Driven two-mode Jaynes–Cummings model: lowest level of a sector

A doublet (σz = ±1, σ₊ = σ₋† = |↑⟩⟨↓|) couples to untruncated oscillators a and b. In units of a's quantum,
H = a†a + b†b + 2.5σz + 0.6(abσ₊ + a†b†σ₋) + (σ₊ + σ₋).
Enclose the lowest energy E among the states that H connects to |1,0,↓⟩ (one quantum in a, none in b).

Bounds are rounded outwards (lower ones down, upper ones up). Gaps, misses and percentage errors come from the printed numbers.

abσ₊ annihilates |1,0,↓⟩, and σ₊ and a†b†σ₋ alternately generate |1,0,↓⟩, |1,0,↑⟩, |2,1,↓⟩, |2,1,↑⟩, |3,2,↓⟩, …. In this chain d(n) = ⟨n|H|n⟩ and β(n) = ⟨n−1|H|n⟩², counting sites from 0.
|j+1,j,↓⟩: d(2j) = (j+1) + j − 2.5 = 2j − 1.5, β(2j) = 0.36j(j+1).
|j+1,j,↑⟩: d(2j+1) = (j+1) + j + 2.5 = 2j + 3.5, β(2j+1) = 1.
Thus d = −1.5, 3.5, 0.5, 5.5, 2.5, 7.5, 4.5, 9.5, … and β = 0, 1, 0.72, 1, 2.16, 1, 4.32, 1, ….

For any weight q > 0, a link can lower the energy by at most qψ(n)² + (β/q)ψ(n−1)², by a completed square. So H ≥ diag R, with R(n) = d(n) − q(n) − β(n+1)/q(n+1) and q(0) = 0. The weights q(2j) = j+1 and q(2j+1) = 4 give, for n ≥ 1,
R(2j) = 2j − 1.5 − (j+1) − 0.25 = j − 2.75,
R(2j+1) = 2j + 3.5 − 4 − 0.36(j+1) = 1.64j − 0.86.
So R = −1.75, −0.86, −1.75, 0.78, −0.75, … and E ≥ R(0) = −1.75.

Now keep sites 0 to 3 exact. For the tail, q(2j) = j+1 and q(2j+1) = 6.25 give, for n ≥ 1,
R(2j) = 2j − 1.5 − (j+1) − 0.16 = j − 2.66,
R(2j+1) = 2j + 3.5 − 6.25 − 0.36(j+1) = 1.64j − 3.11.
Beyond site 3, R(n) ≥ R(4) = −0.66 ≥ x = −1.7061, so there the pivots of H − x, eliminated inwards by p(n) = d(n) − x − β(n+1)/p(n+1), are at least q(n). From q(4) = 3, rounding down:
p(3): 7.2061 − 2.16/3 → 6.4861
p(2): 2.2061 − 1/6.4861 → 2.0519
p(1): 5.2061 − 0.72/2.0519 → 4.8552
p(0): 0.2061 − 1/4.8552 → 0.0001
All are positive, so E ≥ −1.7061. The state ψ = (100, −21, 8, −1) has Σψ² = 10506 and Σdψ² = −15000 + 1543.5 + 32 + 5.5 = −13419, and the links subtract 2(2100√1 + 168√0.72 + 8√1) ≥ 4501.1, so ⟨H⟩ ≤ (−13419 − 4501.1)/10506 ≤ −1.7057.

The coupling lowers the level by S = d(0) − E ≈ 0.206. Each row is a separate certificate, whose pivots keep more digits than the worked ones.
last site kept | lower (pivots) | upper (chain cut there) | gap/S | time
1 | −1.707 | −1.692 | 0.073 | 3 ms
2 | −1.7061 | −1.7049 | 0.0058 | 3 ms
3 | −1.70598 | −1.70586 | 5.8e-4 | 3 ms
4 | −1.7059412 | −1.7059379 | 1.6e-5 | 3 ms
5 | −1.70594036 | −1.70594006 | 1.5e-6 | 3 ms
6 | −1.7059402518 | −1.7059402466 | 2.5e-8 | 2 ms

The bound −1.75 misses by 21% of S, of which 83% is ⟨R⟩ − R(0) and 17% the dropped squares. Uncertified, ⟨a†a⟩ ≈ 1.01, ⟨b†b⟩ ≈ 0.00707 and ⟨σz⟩ ≈ −0.919.

Second-order perturbation theory about site 0 gives −1.5 − 1/5 ≈ −1.7000, which is too high by 2.9% of S. Fourth order adds (1/5²)(1/5 − 0.72/2) ≈ −0.0064, and the sum, −1.7064, is too low by 0.22% of S.

With the couplings scaled by λ, new round weights, and the miss and S taken from each row's upper bound:
λ | bound from the least R | E | its miss/S
0.25 | −1.52250 | [−1.51253, −1.51252] | 80%
0.5 | −1.5625 | [−1.5504, −1.5503] | 24%
1.5 | −2.0625 | [−1.9774, −1.9773] | 18%
2 | −2.500 | [−2.377, −2.376] | 14%
3 | −4.550 | [−3.634, −3.633] | 43%